A local average in the hard-core lattice gas on the hyperkagome lattice

The infinite hyperkagome lattice has sites A to F in each cell (x,y,z). The bonds are A–B(1,0,0), A–C, A–D, A–F(0,0,−1), B–C, B–E, B–F(−1,0,−1), C–D, C–E, D–E(0,−1,0), D–F, E–F(0,1,0) and their translates, where a bare letter means cell 0. Each site holds n = 0 or 1 particles. The Boltzmann weight has a factor (1 − nᵢnⱼ) for each bond. Bound ⟨nᵢ⟩ on site B, averaged over the lattice's symmetries, in any periodic Gibbs state.

Bounds are rounded outwards (lower ones down, upper ones up), and the gaps between them come from the printed numbers.

Averaging over lattice symmetries keeps a state Gibbs. In a Gibbs state any finite set of free sites has Boltzmann probabilities given its boundary (the Dobrushin–Lanford–Ruelle equations), but the boundary's distribution is unknown. So any quantity's average lies between its least and greatest conditional mean, and terms that average to zero by symmetry may be added to it first. The tables give these conditional means, with one boundary state for each distinct row of means, and in each ⟨X⟩ is the wanted average. Boundary states that break an exclusion, or leave the free sites no allowed state, cannot occur and are left out.

Let site 0 = A be free, with the boundary 1 = B(1,0,0), 2 = C, 3 = D, 4 = F(0,0,−1). Take X = n₀ and Y = (n₁ + n₂ + n₃ + n₄)/4. By symmetry ⟨X⟩ = ⟨Y⟩.
boundary | odds 0:1 | X | Y | X − (2/3)(X − Y) | X − (1/2)(X − Y)
0000 | 1:1 | 1/2 | 0 | 1/6 | 1/4
0001 | 1:0 | 0 | 1/4 | 1/6 | 0.125
0011 | 1:0 | 0 | 1/2 | 0.333 | 1/4
X − (2/3)(X − Y) is least at 0000 and 0001, so ⟨X⟩ ≥ 1/6. X − (1/2)(X − Y) is greatest at 0000 and 0011, so ⟨X⟩ ≤ 1/4.

Let sites 0 = A and 1 = B(1,0,0) be free, with the boundary 2 = C, 3 = D, 4 = F(0,0,−1), 5 = C(1,0,0), 6 = E(1,0,0). Take X = (n₀ + n₁)/2, Y = (n₂ + n₃ + n₄ + n₅ + n₆)/5 and V = n₄. By symmetry ⟨X⟩ = ⟨Y⟩ and ⟨X⟩ = ⟨V⟩.
boundary | odds 00:01:10 | X | Y | V | X − (5/12)(X − Y) − (1/12)(X − V) | X − (5/18)(X − Y) − (1/18)(X − V)
00000 | 1:1:1 | 1/3 | 0 | 0 | 1/6 | 2/9
00001 | 1:0:1 | 1/4 | 1/5 | 0 | 0.208 | 2/9
00100 | 1:0:0 | 0 | 1/5 | 1 | 1/6 | 0.111
00101 | 1:0:0 | 0 | 2/5 | 1 | 0.250 | 0.167
01001 | 1:0:0 | 0 | 2/5 | 0 | 1/6 | 0.111
01101 | 1:0:0 | 0 | 3/5 | 1 | 0.333 | 2/9
X − (5/12)(X − Y) − (1/12)(X − V) is least at 00000, 00100 and 01001, so ⟨X⟩ ≥ 1/6. X − (5/18)(X − Y) − (1/18)(X − V) is greatest at 00000, 00001 and 01101, so ⟨X⟩ ≤ 2/9.

Let sites 0 = F(0,0,−1), 1 = A and 2 = B(1,0,0) be free, with the boundary 3 = D(0,0,−1), 4 = E(0,−1,−1), 5 = C, 6 = D, 7 = C(1,0,0), 8 = E(1,0,0). Take X = (n₀ + n₁ + n₂)/3 and Y = (n₃ + n₄ + n₅ + n₆ + n₇ + n₈)/6. By symmetry ⟨X⟩ = ⟨Y⟩.
boundary | odds 000:001:010:100 | X | Y | X − (1/3)(X − Y) | X − (1/4)(X − Y)
000000 | 1:1:1:1 | 1/4 | 0 | 1/6 | 0.188
000001 | 1:0:1:1 | 2/9 | 1/6 | 0.204 | 5/24
000101 | 1:0:0:1 | 1/6 | 1/3 | 0.222 | 5/24
010101 | 1:0:0:0 | 0 | 1/2 | 1/6 | 0.125
X − (1/3)(X − Y) is least at 000000 and 010101, so ⟨X⟩ ≥ 1/6. X − (1/4)(X − Y) is greatest at 000001 and 000101, so ⟨X⟩ ≤ 5/24.

Let sites 0 = A, 1 = C and 2 = B(1,0,0) be free, with the boundary 3 = D, 4 = F(0,0,−1), 5 = B, 6 = E, 7 = C(1,0,0), 8 = E(1,0,0). Take X = n₀, Y = (n₃ + n₄)/2 and V = (n₁ + n₂)/2. By symmetry ⟨X⟩ = ⟨Y⟩ and ⟨X⟩ = ⟨V⟩.
boundary | odds 000:001:010:011:100 | X | Y | V | X − (6/17)(X − Y) − (4/17)(X − V) | X − (2/9)(X − Y) − (1/3)(X − V)
000000 | 1:1:1:1:1 | 1/5 | 0 | 2/5 | 3/17 | 2/9
000001 | 1:0:1:0:1 | 1/3 | 0 | 1/6 | 3/17 | 0.204
000101 | 1:0:0:0:1 | 1/2 | 0 | 0 | 0.206 | 2/9
010000 | 1:0:1:0:0 | 0 | 1/2 | 1/4 | 0.235 | 0.194
010100 | 1:0:0:0:0 | 0 | 1/2 | 0 | 3/17 | 0.111
110000 | 1:0:0:0:0 | 0 | 1 | 0 | 0.353 | 2/9
X − (6/17)(X − Y) − (4/17)(X − V) is least at 000000, 000001 and 010100, so ⟨X⟩ ≥ 3/17. X − (2/9)(X − Y) − (1/3)(X − V) is greatest at 000000, 000101 and 110000, so ⟨X⟩ ≤ 2/9.

Using every such identity gives a linear program for the boundary states' probabilities. Each row below adds one set of free sites, which replaces any that it contains. Gaps are relative to |⟨nᵢ⟩|, which is 0.200 at the last row's midpoint.
region added | unknowns | ⟨nᵢ⟩ ≥ | ⟨nᵢ⟩ ≤ | gap | time
each single site | 4 | 0.166 | 0.250 | 42% | <0.01 s
A, B(1,0,0) | 12 | 0.166 | 0.215 | 25% | <0.01 s
F(0,0,−1), A, B(1,0,0) | 7 | 0.166 | 0.209 | 22% | <0.01 s
A, C, B(1,0,0) | 28 | 0.189 | 0.206 | 8.5% | 0.02 s
A, B, C, B(1,0,0) | 49 | 0.190 | 0.206 | 8.0% | 0.03 s
F(0,0,−1), A, C, D, B(1,0,0) | 69 | 0.195 | 0.206 | 5.5% | 0.04 s
A, C, D, E, F, B(1,0,0) | 145 | 0.1966 | 0.2040 | 3.7% | 0.1 s
A, C, E, B(1,0,0), E(1,0,0), A(0,1,0), D(0,1,0) | 445 | 0.1976 | 0.2038 | 3.1% | 0.8 s
A, A(1,0,0), B(1,0,0), C(1,0,0), A(2,0,0), B(2,0,0), C(2,0,0), B(3,0,0) | 1,003 | 0.1980 | 0.2031 | 2.6% | 9 s
A, C, E, B(1,0,0), E(1,0,0), A(0,1,0), D(0,1,0), B(1,1,0), D(1,1,0) | 1,367 | 0.1987 | 0.2015 | 1.4% | 16 s

In row 7, the range is [0.0999, 0.5001] from one region and its own symmetries alone, [0.1935, 0.2055] with identities between single sites and [0.1954, 0.2043] with some of those between pairs. With an added weight w^(nᵢ) for each site, row 7 gives [0.1854, 0.1907] at w = 4/5, [0.1900, 0.1961] at w = 7/8, [0.2030, 0.2118] at w = 8/7 and [0.2070, 0.2169] at w = 5/4.